The critical coupling of a confined well in two dimensions

(a) A particle in two dimensions is kept in r < 1, with ∂ψ/∂n = −ψ at r = 1. It has H = p² − λv, with ħ = 1 and v = 1/r. Enclose the coupling λ₁ above which it has a negative level.
(b) Enclose the coupling λ₁ above which it has a negative level with angular momentum ℓ = 2. The rest is as in (a).

Bounds are rounded outwards (lower ones down, upper ones up), and β is rounded up. Gaps and percentages come from the rounded numbers as printed.

(a) The lowest state f is radial. Here ∇²f = f″ + f′/r, with weight r. The wall sets f′(1) = −f(1). Let G invert f ↦ −∇²f; here Grⁿ = (n + 3 − rⁿ⁺²)/((n + 2)²). Then 1/λ₁ is the top eigenvalue of the positive Birman–Schwinger operator K = Gv. The trace of K is (Gv)(0) = 2, so λ₁ ≥ 1/2 = 0.5.

For f > 0 and g = Kf, −∇²g = vf, so Barta's inequality and the Rayleigh quotient of g give inf f/g ≤ λ₁ ≤ ∫vfg/∫vg². Integrals use ∫rⁿ = 1/(n + 2) with the weight.

With f = 1, vf = 1/r and g = h, where h = 2 − r.
  (2 − r)(f/g − 1/2) = r/2 ≥ 0
  ∫vfh = 2 − 1/2 = 3/2
  ∫vh² = 4 − 2 + 1/3 = 7/3
So λ₁ ≥ 1/2 = 0.5 and λ₁ ≤ 1·(3/2)/(7/3) = 9/14 < 0.64285715.

With f = 2 − r, vf = 2/r − 1 and g = (1/4)h, where h = 13 − 8r + r².
  (13 − 8r + r²)(f/g − 8/13) = 12r/13 − 8r²/13 = r(12/13 − 8r/13) ≥ 0
  ∫vfh = 26 − 29/2 + 10/3 − 1/4 = 175/12
  ∫vh² = 169 − 104 + 30 − 4 + 1/5 = 456/5
So λ₁ ≥ 8/13 > 0.61538461 and λ₁ ≤ 4·(175/12)/(456/5) = 875/1368 < 0.63961989.

With f = 13 − 8r + r², vf = 13/r − 8 + r and g = (1/9)h, where h = 184 − 117r + 18r² − r³.
  (184 − 117r + 18r² − r³)(f/g − 117/184) = 441r/184 − 225r²/92 + 117r³/184 = (117/184)r(r − 25/13)² + 27r/598 ≥ 0
  ∫vfh = 2392 − 2993/2 + 1354/3 − 137/2 + 26/5 − 1/6 = 38501/30
  ∫vh² = 33856 − 21528 + 6771 − 1145 + 558/5 − 6 + 1/7 = 632091/35
So λ₁ ≥ 117/184 > 0.63586956 and λ₁ ≤ 9·(38501/30)/(632091/35) < 0.63956061.

By the trace, K's other eigenvalues are at most 2 − 421394/269507 ≤ 0.44 = β. This f has ∫vf² = 169 − 104 + 30 − 4 + 1/5 = 456/5, and Temple's inequality for K gives λ₁ ≥ (∫vfg − β∫vf²)/(∫vg² − β∫vfg) = (38501/270 − 0.44·(456/5))/(210697/945 − 0.44·(38501/270)) > 0.63955778.

So 0.63955778 ≤ λ₁ ≤ 0.63956061, a gap of 0.00044% of λ₁ itself. Numerically (uncertified) λ₁ ≈ 0.639559441. On the same scale the lower bounds 0.50000000, 0.50000000, 0.61538461, 0.63586956 and 0.63955778 miss it by 22%, 22%, 3.8%, 0.58% and 0.00026%, and the upper bounds 0.64285715, 0.63961989 and 0.63956061 by 0.52%, 0.0095% and 0.00018%.

(b) Writing ψ = r²e^(2iθ)f(r) makes f a radial function in 6 dimensions, with ∇²f = f″ + 5f′/r and weight r⁵. The wall sets f′(1) = −3f(1). Let G invert f ↦ −∇²f; here Grⁿ = ((n + 5)/3 − rⁿ⁺²)/((n + 2)(n + 6)). The trace of K is (Gv)(0) = 4/15, so λ₁ ≥ 15/4 = 3.75.

Integrals use ∫rⁿ = 1/(n + 6) with the weight.

With f = 1, vf = 1/r and g = (1/15)h, where h = 4 − 3r.
  (4 − 3r)(f/g − 15/4) = 45r/4 ≥ 0
  ∫vfh = 4/5 − 1/2 = 3/10
  ∫vh² = 16/5 − 4 + 9/7 = 17/35
So λ₁ ≥ 15/4 = 3.75 and λ₁ ≤ 15·(3/10)/(17/35) = 315/34 < 9.265.

With f = 4 − 3r, vf = 4/r − 3 and g = (1/20)h, where h = 13 − 16r + 5r².
  (13 − 16r + 5r²)(f/g − 49/8) = 3/8 + 38r − 245r²/8 = r(38 − 245r/8) + 3/8 ≥ 0
  ∫vfh = 52/5 − 103/6 + 68/7 − 15/8 = 901/840
  ∫vh² = 169/5 − 208/3 + 386/7 − 20 + 25/9 = 752/315
So λ₁ ≥ 49/8 = 6.125 and λ₁ ≤ 20·(901/840)/(752/315) = 13515/1504 < 8.987.

With f = 13 − 16r + 5r², vf = 13/r − 16 + 5r and g = (1/315)h, where h = 542 − 819r + 420r² − 75r³.
  (542 − 819r + 420r² − 75r³)(f/g − 15/2) = 30 + 2205r/2 − 1575r² + 1125r³/2 = (1125/2)r(r − 7/5)² + 30 ≥ 0
  ∫vfh = 7046/5 − 19319/6 + 21274/7 − 5895/4 + 1100/3 − 75/2 = 35249/420
  ∫vh² = 293764/5 − 147966 + 160863 − 192315/2 + 33250 − 6300 + 5625/11 = 324903/110
So λ₁ ≥ 15/2 = 7.5 and λ₁ ≤ 315·(35249/420)/(324903/110) < 8.951.

So 7.500 ≤ λ₁ ≤ 8.951, a gap of 16% of λ₁ itself. Numerically (uncertified) λ₁ ≈ 8.9443. On the same scale the lower bounds 3.750, 3.750, 6.125 and 7.500 miss it by 58%, 58%, 32% and 16%, and the upper bounds 9.265, 8.987 and 8.951 by 3.6%, 0.48% and 0.075%.